Matching powers in a factorization for a Morse-like well

(a) A particle on the line has H = −d²/dx² + V with V = 4e^(−4x) + 4e^(−3x) − 5e^(−2x) − (7/4)e^(−x) (ħ²/2m = 1). E₀ is its lowest energy. Choose the factorization so as to cancel as much of V as possible. Does it give E₀ exactly?
(b) As in (a), with V = 4e^(−4x) + 4e^(−3x) − 9e^(−2x) − (15/4)e^(−x).
(c) As in (a), with V = 4e^(−4x) + 4e^(−3x) − 11e^(−2x) − (19/4)e^(−x).

Bounds are rounded outwards (lower ones down, upper ones up). Gaps and percentages come from the rounded numbers as printed.

(a) Put y = e^(−x) > 0, so that y′ = −y and V = 4y⁴ + 4y³ − 5y² − 7y/4.

For real W(x), integrating ‖ψ′ + Wψ‖² by parts gives H = A†A + U, with A = d/dx + W and U = V + W′ − W². As A†A ≥ 0, E₀ ≥ inf U, and a number lies under U if the difference can be written with no negative term. Take W = ay² + by + k, and cancel the coefficients in U of
  y⁴: 4 − a² = 0, take a = −2
  y³: 4 − 2ab = 4b + 4 = 0, so b = −1
  y²: −2ak − b² − 2a − 5 = 4k − 2 = 0, so k = 1/2

With W = −2y² − y + 1/2,
  W′ = 4y² + y and W² = 4y⁴ + 4y³ − y² − y + 1/4
  U = y/4 − 1/4
  U + 1/4 = y/4 ≥ 0
so E₀ ≥ −1/4 = −0.25, though not with equality, as U isn't constant.

It pays to cancel less. For W = −2y² − 15y/16 + 7/16,
  W′ = 4y² + 15y/16 and W² = 4y⁴ + 15y³/4 − 223y²/256 − 105y/128 + 49/256
  U = y³/4 − 33y²/256 + y/128 − 49/256
  U + 1/5 = y³/4 − 33y²/256 + y/128 + 11/1280 = (y − 1/3)²(y/4 + 29/768) + y/192 + 19/4320 ≥ 0
so E₀ ≥ −1/5 = −0.2.

Upper bound. The mean energy of any trial state is at least E₀. Take ψ = φ = √y·e^(−5y/2), so that ψ′/φ = 5y/2 − 1/2. Averaging over the normalized φ², ⟨yⁿ⁺¹⟩/⟨yⁿ⟩ = (n + 1)/5, so ⟨y⟩ = 1/5, ⟨y²⟩ = 2/25, ⟨y³⟩ = 6/125 and ⟨y⁴⟩ = 24/625. Then
  kinetic = ⟨25y²/4 − 5y/2 + 1/4⟩ = 1/2 − 1/2 + 1/4 = 1/4
  potential = ⟨4y⁴ + 4y³ − 5y² − 7y/4⟩ = 96/625 + 24/125 − 2/5 − 7/20 = −1011/2500
and E₀ ≤ 1/4 − 1011/2500 = −193/1250 = −0.1544.

A more flexible state does better. Take ψ = (1 + 5y)φ with φ = y^(1/3) e^(−10y/3), so that ψ′/φ = 50y²/3 − 10y/3 − 1/3. Averaging over the normalized φ², ⟨yⁿ⁺¹⟩/⟨yⁿ⟩ = (3n + 2)/20, so ⟨y⟩ = 1/10, ⟨y²⟩ = 1/40, ⟨y³⟩ = 1/100, ⟨y⁴⟩ = 11/2000, ⟨y⁵⟩ = 77/20000 and ⟨y⁶⟩ = 1309/400000. Then
  norm = ⟨25y² + 10y + 1⟩ = 5/8 + 1 + 1 = 21/8
  kinetic = ⟨2500y⁴/9 − 1000y³/9 + 20y/9 + 1/9⟩ = 55/36 − 10/9 + 2/9 + 1/9 = 3/4
  potential = ⟨100y⁶ + 140y⁵ − 81y⁴ − 359y³/4 − 45y²/2 − 7y/4⟩ = 1309/4000 + 539/1000 − 891/2000 − 359/400 − 9/16 − 7/40 = −4857/4000
and E₀ ≤ (3/4 − 4857/4000)/(21/8) = −619/3500 < −0.1768.

So −0.2000 ≤ E₀ ≤ −0.1768, a gap of 12% of the binding energy. Numerically (uncertified) E₀ ≈ −0.18745. On the same scale the lower bounds −0.2500 and −0.2000 miss it by 33% and 6.7%, and the upper bounds −0.1544 and −0.1768 by 18% and 5.7%.

(b) Put y = e^(−x) > 0, so that y′ = −y and V = 4y⁴ + 4y³ − 9y² − 15y/4.

Take W = ay² + by + k, and cancel the coefficients in U of
  y⁴: 4 − a² = 0, take a = −2
  y³: 4 − 2ab = 4b + 4 = 0, so b = −1
  y²: −2ak − b² − 2a − 9 = 4k − 6 = 0, so k = 3/2

With W = −2y² − y + 3/2,
  W′ = 4y² + y and W² = 4y⁴ + 4y³ − 5y² − 3y + 9/4
  U = y/4 − 9/4
  U + 9/4 = y/4 ≥ 0
so E₀ ≥ −9/4 = −2.25, though not with equality, as U isn't constant.

It pays to cancel less. For W = −2y² − 24y/25 + 36/25,
  W′ = 4y² + 24y/25 and W² = 4y⁴ + 96y³/25 − 3024y²/625 − 1728y/625 + 1296/625
  U = 4y³/25 − 101y²/625 − 63y/2500 − 1296/625
  U + 1323/625 = 4y³/25 − 101y²/625 − 63y/2500 + 27/625 = (y − 3/4)²(4y/25 + 48/625) + y²/625 ≥ 0
so E₀ ≥ −1323/625 > −2.117.

Upper bound. Take ψ = φ = y^(5/2) e^(−4y), so that ψ′/φ = 4y − 5/2. Averaging over the normalized φ², ⟨yⁿ⁺¹⟩/⟨yⁿ⟩ = (n + 5)/8, so ⟨y⟩ = 5/8, ⟨y²⟩ = 15/32, ⟨y³⟩ = 105/256 and ⟨y⁴⟩ = 105/256. Then
  kinetic = ⟨16y² − 20y + 25/4⟩ = 15/2 − 25/2 + 25/4 = 5/4
  potential = ⟨4y⁴ + 4y³ − 9y² − 15y/4⟩ = 105/64 + 105/64 − 135/32 − 75/32 = −105/32
and E₀ ≤ 5/4 − 105/32 = −65/32 < −2.031.

So −2.117 ≤ E₀ ≤ −2.031, a gap of 4.1% of the binding energy. Numerically (uncertified) E₀ ≈ −2.0998. On the same scale the lower bounds −2.250 and −2.117 miss it by 7.2% and 0.82%, and the upper by 3.3%.

(c) Put y = e^(−x) > 0, so that y′ = −y and V = 4y⁴ + 4y³ − 11y² − 19y/4.

Take W = ay² + by + k, and cancel the coefficients in U of
  y⁴: 4 − a² = 0, take a = −2
  y³: 4 − 2ab = 4b + 4 = 0, so b = −1
  y²: −2ak − b² − 2a − 11 = 4k − 8 = 0, so k = 2

With W = −2y² − y + 2,
  W′ = 4y² + y and W² = 4y⁴ + 4y³ − 7y² − 4y + 4
  U = y/4 − 4
  U + 4 = y/4 ≥ 0
so E₀ ≥ −4, though not with equality, as U isn't constant.

It pays to cancel less. For W = −2y² − 24y/25 + 97/50,
  W′ = 4y² + 24y/25 and W² = 4y⁴ + 96y³/25 − 4274y²/625 − 2328y/625 + 9409/2500
  U = 4y³/25 − 101y²/625 − 163y/2500 − 9409/2500
  U + 96/25 = (y − 7/8)²(4y/25 + 423/5000) + (169/5000)(y − 61/104)² ≥ 0
so E₀ ≥ −96/25 = −3.84.

Upper bound. Take ψ = φ = y^(11/3) e^(−5y), so that ψ′/φ = 5y − 11/3. Averaging over the normalized φ², ⟨yⁿ⁺¹⟩/⟨yⁿ⟩ = (3n + 22)/30, so ⟨y⟩ = 11/15, ⟨y²⟩ = 11/18, ⟨y³⟩ = 77/135 and ⟨y⁴⟩ = 2387/4050. Then
  kinetic = ⟨25y² − 110y/3 + 121/9⟩ = 275/18 − 242/9 + 121/9 = 11/6
  potential = ⟨4y⁴ + 4y³ − 11y² − 19y/4⟩ = 4774/2025 + 308/135 − 121/18 − 209/60 = −45089/8100
and E₀ ≤ 11/6 − 45089/8100 = −30239/8100 < −3.733.

A more flexible state does better. Take ψ = (1 − 3y/8)φ with φ = y³ e^(−7y/2), so that ψ′/φ = −21y²/16 + 5y − 3. Averaging over the normalized φ², ⟨yⁿ⁺¹⟩/⟨yⁿ⟩ = (n + 6)/7, so ⟨y⟩ = 6/7, ⟨y²⟩ = 6/7, ⟨y³⟩ = 48/49, ⟨y⁴⟩ = 432/343, ⟨y⁵⟩ = 4320/2401 and ⟨y⁶⟩ = 47520/16807. Then
  norm = ⟨9y²/64 − 3y/4 + 1⟩ = 27/224 − 9/14 + 1 = 107/224
  kinetic = ⟨441y⁴/256 − 105y³/8 + 263y²/8 − 30y + 9⟩ = 243/112 − 90/7 + 789/28 − 180/7 + 9 = 87/112
  potential = ⟨9y⁶/16 − 39y⁵/16 − 35y⁴/64 + 2965y³/256 − 119y²/16 − 19y/4⟩ = 26730/16807 − 10530/2401 − 135/196 + 8895/784 − 51/8 − 57/14 = −695085/268912
and E₀ ≤ (87/112 − 695085/268912)/(107/224) < −3.785.

So −3.840 ≤ E₀ ≤ −3.785, a gap of 1.4% of the binding energy. Numerically (uncertified) E₀ ≈ −3.8165. On the same scale the lower bounds −4.000 and −3.840 miss it by 4.8% and 0.62%, and the upper bounds −3.733 and −3.785 by 2.2% and 0.83%.